Casimir bounds for spins 1 on a triangulated polyhedron with 10 vertices

All 10 sites have spin s = 1. H = Σ J Sᵢ·Sⱼ over 24 bonds:
J = 1 on the path 1–2–…–10, 1–3, 1–4, 2–4, 2–9, 3–5, 3–6, 3–9, 4–8, 4–9, 5–8, 6–8, 6–9, 6–10, 7–10, 8–10
Bound E₀, the lowest of its 59,049 energies, by splitting H into solvable pieces.

Bounds are rounded outwards (lower ones down, upper ones up). Gaps, the slack and its shares come from the printed numbers.

If H is a sum of pieces, E₀ is at least the sum of their lowest eigenvalues. S(A) sums the spins on the sites A, so S(A)² = Σ s(s+1) + 2Σ Sᵢ·Sⱼ. Two such spins of sizes a and b, coupled to c (written a ⊗ b → c), have S(A)·S(B) = [c(c+1) − a(a+1) − b(b+1)]/2. Images are under the 4 symmetries generated by (3 4)(6 8) and (1 7)(2 10)(3 6)(4 8).

Minimizing each bond, E₀ ≥ −24×1×(1 + 1) = −48. That would need S₃·S(1,2,4,5,6,9) = −6×2 = −12, below its minimum −7.

A star is a site with some of its neighbours. A linear program shares the couplings among stars:
  0.5 S₃·S(1,2,4,5,6,9) ≥ −0.5×1×(6 + 1) = −3.5; likewise S₄·S(1,2,3,5,8,9), S₆·S(3,5,7,8,9,10) and S₈·S(4,5,6,7,9,10)
  0.5 S₉·S(2,3,4,6,8,10) ≥ −0.5×1×(6 + 1) = −3.5
  0.5 S₂·S(1,3,4,9) ≥ −0.5×1×(4 + 1) = −2.5; likewise S₁₀·S(6,7,8,9)
  0.5 S₅·S(3,4,6,8) ≥ −0.5×1×(4 + 1) = −2.5
  0.5 S₁·S(2,3,4) ≥ −0.5×1×(3 + 1) = −2; likewise S₇·S(6,8,10)
Pairs in several pieces get their full J: 2×0.5 = 1 on 1–2, 1–3, 2–3, 2–9, 3–4, 3–5, 3–6, 3–9 (and pairs equivalent by symmetry). So E₀ ≥ −4×3.5 − 3.5 − 2×2.5 − 2.5 − 2×2 = −29. No weights do better: ⟨Sᵢ·Sⱼ⟩ = −1.5 on 1–2, 2–9, 3–6, 4–8, 7–10, 9–10; −1.25 on 1–3, 1–4, 3–5, 4–5, 5–6, 5–8, 6–7, 7–8; −1 on 2–3, 2–4, 3–4, 3–9, 4–9, 6–8, 6–9, 6–10, 8–9, 8–10 obeys all such inequalities at this energy. But it makes S(1,2,3,4)² = 8 + 2×(−1.5 − 2×1.25 − 3×1) = −6, below its minimum 0.

Adding triangles and tetrahedra:
  S₉·S(2,3,4,6,8,10) ≥ −1×(6 + 1) = −7
  0.5 S(1,2,3,4)² ≥ 0; likewise S(6,7,8,10)²
  0.5 S(3,5,6)² ≥ 0; likewise S(4,5,8)²
Subtract the squares' s(s+1) terms, 7×2 = 14. So E₀ ≥ −7 − 14 = −21. Bicliques such as S(3,4)·S(1,2,5,9) gain nothing.

S(A)², S(B)² and S(A)·S(B) commute, so mixed pieces are solvable too, bonded or not:
  (2/5) S₃·S(1,2,4,5,6,9) + (3/40) S(1,2,4,5,6,9)² is least at 1 ⊗ 2 → 1: (2/5)×(−3) + (3/40)×6 = −3/4 [4 images]
  (3/10) S₅·S(3,4,6,8) + (1/20) S(3,4,6,8)² is least at 1 ⊗ 3 → 2: (3/10)×(−4) + (1/20)×12 = −3/5
  (3/10) S₉·S(2,3,6,10) + (1/20) S(2,3,6,10)² is least at 1 ⊗ 3 → 2: (3/10)×(−4) + (1/20)×12 = −3/5 [2 images]
  (3/10) S₁·S(2,3,4) + (1/15) S(2,3,4)² is least at 1 ⊗ 2 → 1: (3/10)×(−3) + (1/15)×6 = −1/2 [2 images]
  −(1/10) S(2,3)·S(8,10) + (1/30) S(2,3)² + (1/30) S(8,10)² is least at 2 ⊗ 2 → 4: −(1/10)×4 + (1/30)×6 + (1/30)×6 = 0 [2 images]
  −(3/20) S₃·S(7,8,10) + (3/40) S(7,8,10)² is least at 1 ⊗ 1 → 2: −(3/20)×1 + (3/40)×2 = 0 [4 images]
  −(3/10) S₅·S(1,2,9) + (1/20) S(1,2,9)² is least at 1 ⊗ 3 → 4: −(3/10)×3 + (1/20)×12 = −3/10 [2 images]
  −(2/5) S₁·S₉ ≥ −(2/5)×1×1 = −2/5; likewise S₇·S₉
  −(1/30) S₃·S₄ ≥ −(1/30)×1×1 = −1/30; likewise S₆·S₈
Pairs in several pieces get their full J: 3/10 + 4×3/20 + 1/10 = 1 on 1–2; 2/5 + 3/10 + 2×3/20 = 1 on 1–3, 3–5, 3–9; 2×3/20 − 3/10 = 0 on 1–5, 2–5; 3/20 − 3/20 = 0 on 1–6; 2×3/20 + 1/10 − 2/5 = 0 on 1–9; 2/5 + 2×3/20 + 2/15 + 1/10 + 1/15 = 1 on 2–3; 3/20 + 1/10 − 1/10 − 3/20 = 0 on 2–6; 2×3/10 + 2×3/20 + 1/10 = 1 on 2–9; 2×1/10 − 2×1/10 = 0 on 2–10; 2×2/5 + 2/15 + 1/10 − 1/30 = 1 on 3–4; 2×2/5 + 2×1/10 = 1 on 3–6; 2×3/20 + 1/10 − 1/10 − 2×3/20 = 0 on 3–8; 4×3/20 − 2×3/10 = 0 on 5–9 (and pairs equivalent by symmetry). Subtract the squares' s(s+1) terms, (64/15)×2 = 128/15. So E₀ ≥ −4×3/4 − 3/5 − 2×3/5 − 2×1/2 − 2×3/10 − 2×2/5 − 2×1/30 − 128/15 = −79/5.

Any state's mean energy bounds E₀ from above. A collinear state with 2, 3, 6, 8 down frustrates 1–4, 2–3, 3–6, 4–5, 4–9, 6–8, 7–10, 9–10 and gives −16×1 + 8×1 = −8. In a coupled state Sᵢ acts as gᵢS(A) (projection theorem), with g = 1 at first. Joining A to B adds the energy K times the product S(A)·S(B), where K = Σ J gᵢgⱼ over the bonds between them:
  Align S(3,8) to 2: g = 1/2.
  Align S(4,6) to 2: g = 1/2.
  Align S(7,9) to 2: g = 1/2.
  S(3,8) with S(4,6), 2 ⊗ 2 → 2: product (6 − 6 − 6)/2 = −3, K = 4×1×(1/2)×(1/2) = 1, energy −3; g scales by 1/2 and 1/2.
  S(3,4,6,8) with S₅, 2 ⊗ 1 → 1: product (2 − 6 − 2)/2 = −3, K = 4×1×(1/4) = 1, energy −3; g scales by (6 − 3)/2 = 3/2 and −1/2.
  S₂ with S(3,4,5,6,8), 1 ⊗ 1 → 2: product (6 − 2 − 2)/2 = 1, K = 2×1×(3/8) = 0.75, energy 0.75; g scales by 1/2 and 1/2.
  S(7,9) with S₁₀, 2 ⊗ 1 → 1: product (2 − 6 − 2)/2 = −3, K = 2×1×(1/2) = 1, energy −3; g scales by (6 − 3)/2 = 3/2 and −1/2.
  S(2…6,8) with S(7,9,10), 2 ⊗ 1 → 1: product (2 − 6 − 2)/2 = −3, K = 1×(1/2)×(3/4) + 6×1×(3/16)×(3/4) + 2×1×(−1/2)×(3/16) = 33/32, energy −99/32; g scales by (6 − 3)/2 = 3/2 and −1/2.
  S₁ with S(2…10), 1 ⊗ 1 → 0: product (0 − 2 − 2)/2 = −2, K = 1×(3/4) + 2×1×(9/32) = 1.3125, energy −2.625.
So E₀ ≤ −3×3 + 0.75 − 99/32 − 2.625 = −447/32, with S = 0.

method | certified E₀ | relative gap to −14.546
24 bonds | ≥ −48.000 | 230%
+ 326 stars | ≥ −29.000 | 99.4%
+ 24 triangles and tetrahedra | ≥ −21.000 | 44%
+ 76 bicliques | ≥ −21.000 | 44%
21 pieces as above | ≥ −15.800 | 8.6%
best mixed pieces found (0.4 s) | ≥ −15.580 | 7.1%
SDP, ⟨O†O⟩ ≥ 0 for O linear in the spins (18 moments, <0.1 s) | ≥ −20.001 | 38%
SDP, O quadratic (336 moments, 0.3 s) | ≥ −14.896 | 2.4%
collinear | ≤ −8.000 | 45%
coupled | ≤ −13.968 | 4.0%
matrix-product state (51 multiplets kept, S = 0, 0.7 s) | ≤ −14.546 | 0

Uncertified ⟨Sᵢ·Sⱼ⟩, averaged over images, in the matrix-product state (coupled state in brackets): −1.547 (−1.500) on 1–2, −0.623 (−0.492) on 1–3, 0.319 (0.328) on 2–3, −1.170 (−1.313) on 2–9, −0.547 (−0.750) on 3–4, −0.752 (−0.750) on 3–5, −0.732 (−0.750) on 3–6, −0.583 (−0.422) on 3–9. The last split's slack, −14.546 + 15.8 = 1.254, divides among its pieces by how far their means in that state (from unrounded correlations) exceed their minima:
piece | mean | minimum | share with images
−0.3 S₅·S(1,2,9) + 0.05 S(1,2,9)² | −0.157 | −0.3 | 23%
0.3 S₉·S(2,3,6,10) + 0.05 S(2,3,6,10)² | −0.509 | −0.6 | 15%
0.4 S₃·S(1,2,4,5,6,9) + 0.075 S(1,2,4,5,6,9)² | −0.707 | −0.75 | 14%
0.3 S₁·S(2,3,4) + (1/15) S(2,3,4)² | −0.426 | −0.5 | 12%
−0.1 S(2,3)·S(8,10) + (1/30) S(2,3)² + (1/30) S(8,10)² | 0.070 | 0 | 11%
−0.15 S₃·S(7,8,10) + 0.075 S(7,8,10)² | 0.035 | 0 | 11%
−(1/30) S₃·S₄ | 0.018 | −1/30 | 8%
−0.4 S₁·S₉ | −0.366 | −0.4 | 5%
0.3 S₅·S(3,4,6,8) + 0.05 S(3,4,6,8)² | −0.582 | −0.6 | 1%